Necessary and sufficient conditions for the finite-range well r²(1 − r³) to bind

In the continuum in three dimensions, H = −∇² − g v(r) (ħ = 1, mass ½), with v(r) = r²(1 − r³) for r < 1 and v = 0 beyond. For angular momenta ℓ = 0, 1, 2, 4, 5, 6 and 8, bound the coupling at which the first bound state appears.

Bounds and their coefficients are rounded outwards (lower bounds down, sufficient couplings up). The table of lower bounds and the errors come from the printed numbers.

With t = ln r and λ = ℓ + ½, a sector binds exactly when some w(t), which stands for √r times the radial function, has ∫(w′² + λ²w²) dt < g∫q w² dt, where q = r²v. Hölder's inequality and the sharp Sobolev inequality on the line then require g^p I(p) ≥ C(2λ)^(2p−1), with I(p) = ∫q^p dt and C = p^p Γ(p)²/((p − 1)^(p−1) Γ(2p)) (Glaser–Martin–Grosse–Thirring). p = 1 is Bargmann's condition.

I(1) = ∫₀¹ [r³ − r⁶] dr = 1/4 − 1/7 = 3/28 ≈ 0.107143, so g ≥ 56λ/3
I(5/4) ≈ 0.0630308, so g ≥ 23.535λ^(6/5)
I(3/2) ≈ 0.0380952, so g ≥ 22.556λ^(4/3)
I(2) = ∫₀¹ [r⁷ − 2r¹⁰ + r¹³] dr = 1/8 − 2/11 + 1/14 = 9/616 ≈ 0.0146104, so g ≥ 19.105λ^(3/2)
I(3) = ∫₀¹ [r¹¹ − 3r¹⁴ + 3r¹⁷ − r²⁰] dr = 1/12 − 1/5 + 1/6 − 1/21 = 1/420 ≈ 0.00238095, so g ≥ 14.460λ^(5/3)
I(4) = ∫₀¹ [r¹⁵ − 4r¹⁸ + 6r²¹ − 4r²⁴ + r²⁷] dr = 1/16 − 4/19 + 3/11 − 4/25 + 1/28 = 243/585200 ≈ 0.000415243, so g ≥ 12.020λ^(7/4)
I(6) = ∫₀¹ [r²³ − 6r²⁶ + 15r²⁹ − 20r³² + 15r³⁵ − 6r³⁸ + r⁴¹] dr = 1/24 − 2/9 + 1/2 − 20/33 + 5/12 − 2/13 + 1/42 = 1/72072 ≈ 0.0000138750, so g ≥ 9.6248λ^(11/6)
p → ∞ is Hardy's bound. q peaks at r ≈ 0.830, where dq/dr = 4r³ − 7r⁶ vanishes, and q ≤ 0.20323 gives g ≥ 4.9205λ².

The resulting lower bounds on g are:
ℓ | p = 1 | 5/4 | 3/2 | 2 | 3 | 4 | 6 | ∞
0 | 9.33 | 10.24 | 8.95 | 6.75 | 4.55 | 3.57 | 2.70 | 1.23
1 | 28.0 | 38.2 | 38.7 | 35.0 | 28.4 | 24.4 | 20.2 | 11.0
2 | 46.6 | 70.6 | 76.5 | 75.5 | 66.5 | 59.7 | 51.6 | 30.7
4 | 84.0 | 143 | 167 | 182.3 | 177 | 167 | 151 | 99.6
5 | 102 | 182 | 218 | 246 | 247.8 | 237 | 219 | 148
6 | 121 | 222 | 273 | 316 | 327.3 | 318 | 297 | 207
8 | 158 | 306 | 391 | 473 | 511 | 508 | 486 | 355

Martin's s-wave condition is g² ∫v dr ∫r²v dr ≥ 1. Here ∫v dr = 1/3 − 1/6 = 1/6 ≈ 0.166667 and ∫r²v dr = 1/5 − 1/8 = 3/40 = 0.075, so g ≥ 8.9.

Any trial w gives a sufficient coupling, the left side's integral over the right's. Calogero's has a kink at r = R, and the Sobolev optimizers are smooth.
ℓ = 0: √min(r/R, R/r) with R = 0.74 gives 1/0.088414, or 11.32. √sech(ln(r/0.69)) gives (3π/8)/0.103389, or 11.40.
ℓ = 1: min(r/R, R/r)^(3/2) with R = 0.76 gives 3/0.065238, or 46.0. √sech(3 ln(r/0.73)) gives (9π/8)/0.0875922, or 40.35.
ℓ = 2: min(r/R, R/r)^(5/2) with R = 0.77 gives 5/0.051441, or 97.2. √sech(5 ln(r/0.75)) gives (15π/8)/0.0732183, or 80.46.
ℓ = 4: min(r/R, R/r)^(9/2) with R = 0.79 gives 9/0.035795, or 252. sech(9 ln(r/0.76)/2) gives 12/0.0632362, or 189.8.
ℓ = 5: min(r/R, R/r)^(11/2) with R = 0.8 gives 11/0.030945, or 356. sech(11 ln(r/0.77)/2) gives (44/3)/0.0561826, or 261.1.
ℓ = 6: min(r/R, R/r)^(13/2) with R = 0.81 gives 13/0.027174, or 479. sech²(13 ln(r/0.77)/4) gives (104/5)/0.0612913, or 339.4.
ℓ = 8: min(r/R, R/r)^(17/2) with R = 0.81 gives 17/0.021844, or 779. sech²(17 ln(r/0.78)/4) gives (136/5)/0.0517422, or 525.7.

A validated node count gives the true thresholds, and relative errors are measured from the middle of its interval. The table has them for the better upper bound and for the best finite p above. Its last columns share out the latter's loss, unless that is negligible, between the two inequalities, in the true state (uncertified).
ℓ | between | upper bound's error | p | its error | Hölder's share | Sobolev's
0 | 10.713 and 10.714 | 5.7% | 5/4 | 4.4% | 82% | 18%
1 | 40.076 and 40.077 | 0.68% | 3/2 | 3.4% | 86% | 14%
2 | 79.591 and 79.592 | 1.1% | 3/2 | 3.9% | 79% | 21%
4 | 188.24 and 188.25 | 0.83% | 2 | 3.2% | 80% | 20%
5 | 257.21 and 257.22 | 1.5% | 3 | 3.7% | 73% | 27%
6 | 335.92 and 335.93 | 1.0% | 3 | 2.6% | 76% | 24%
8 | 522.50 and 522.51 | 0.61% | 3 | 2.2% | 77% | 23%